Inner projections for two particles in a two-dimensional trap, with dipolar repulsion

Two particles in ℝ² have H = ½(p₁² + p₂² + r₁² + r₂²) + V in oscillator units, with V = 5/r³ at distance r. E is the lowest level with relative angular momentum 0 (as for bosons) and an unexcited centre of mass.

Bounds are rounded outwards (lower ones down, upper ones up). Gaps come from the printed numbers.

Write the state as f(r) times the free exp(−r²/4). On f, H = 2 + K + V, and means ⟨…⟩ have the weight r exp(−r²/2). Here Krᵏ = k rᵏ − k² rᵏ⁻², so Kr = −1/r + r and Kr² = −4 + 2r². Its levels are 0, 2, 4, … ⟨Krᵏ⟩ = 0 and ⟨r⟩ = μ = √(π/2) ≈ 1.253314 give ⟨r⁻¹⟩ = μ, ⟨r²⟩ = 2, ⟨r³⟩ = 3μ, ⟨r⁴⟩ = 8, ⟨r⁵⟩ = 15μ, ⟨r⁶⟩ = 48 and ⟨r⁷⟩ = 105μ.

Schwarz's inequality gives V ≥ |g⟩⟨g|/⟨g²/V⟩ for any g. Choosing g = (K − ε)f makes this weaker repulsion solvable: it lifts as many of K's levels above ε as the quadratic form G = ⟨fg⟩ + ⟨g²/V⟩ has negative directions. Try f = 1, with Kf = 0 and 1/V = r³/5:
⟨r³f²⟩ = ⟨r³⟩ = 3μ.
So G ≈ 0.75199ε² − ε, negative from 0 to 1.330. Hence E − 2 ≥ 1.329.

At ε = 1.731, one level must be lifted:
f = 1 − r − 9.9r²
g = 1/r + 37.869 + 0.731r − 2.6631r²
⟨fg⟩ ≈ ⟨1/r + 36.869 − 47.038r − 378.2972r² − 4.5738r³ + 26.36469r⁴⟩ ≈ −583.71
⟨g²/V⟩ ≈ ⟨0.2r + 15.1476r² + 287.1046r³ + 10.00766r⁴ − 40.2327r⁵ − 0.7786904r⁶ + 1.41842r⁷⟩ ≈ 583.02.
G ≈ −0.69 < 0, so E − 2 ≥ 1.731. Bazley's projection on 1, 2, 4, 8 and 16 of K's eigenfunctions gives 1.329, 1.731, 1.7415, 1.7431 and 1.7460.

Building f from the first n of 1, r, r², …, with Rayleigh–Ritz in r, r², r³, …, encloses E − 2. Gaps are relative to V's shift of this level, about 1.75.
n | lower | upper | gap | time
2 | 1.51 | 1.76 | 14% | 9 ms
3 | 1.731 | 1.757 | 1.5% | 10 ms
4 | 1.7460 | 1.7522 | 0.35% | 10 ms
6 | 1.7469 | 1.7481 | 0.069% | 20 ms
8 | 1.74736 | 1.74764 | 0.016% | 30 ms
12 | 1.747606 | 1.747622 | 0.00091% | 60 ms
16 | 1.7476089 | 1.7476109 | 0.00011% | 0.10 s
24 | 1.747610299 | 1.747610347 | 2.7×10⁻⁶% | 0.21 s
So 3.747610299 ≤ E ≤ 3.747610347.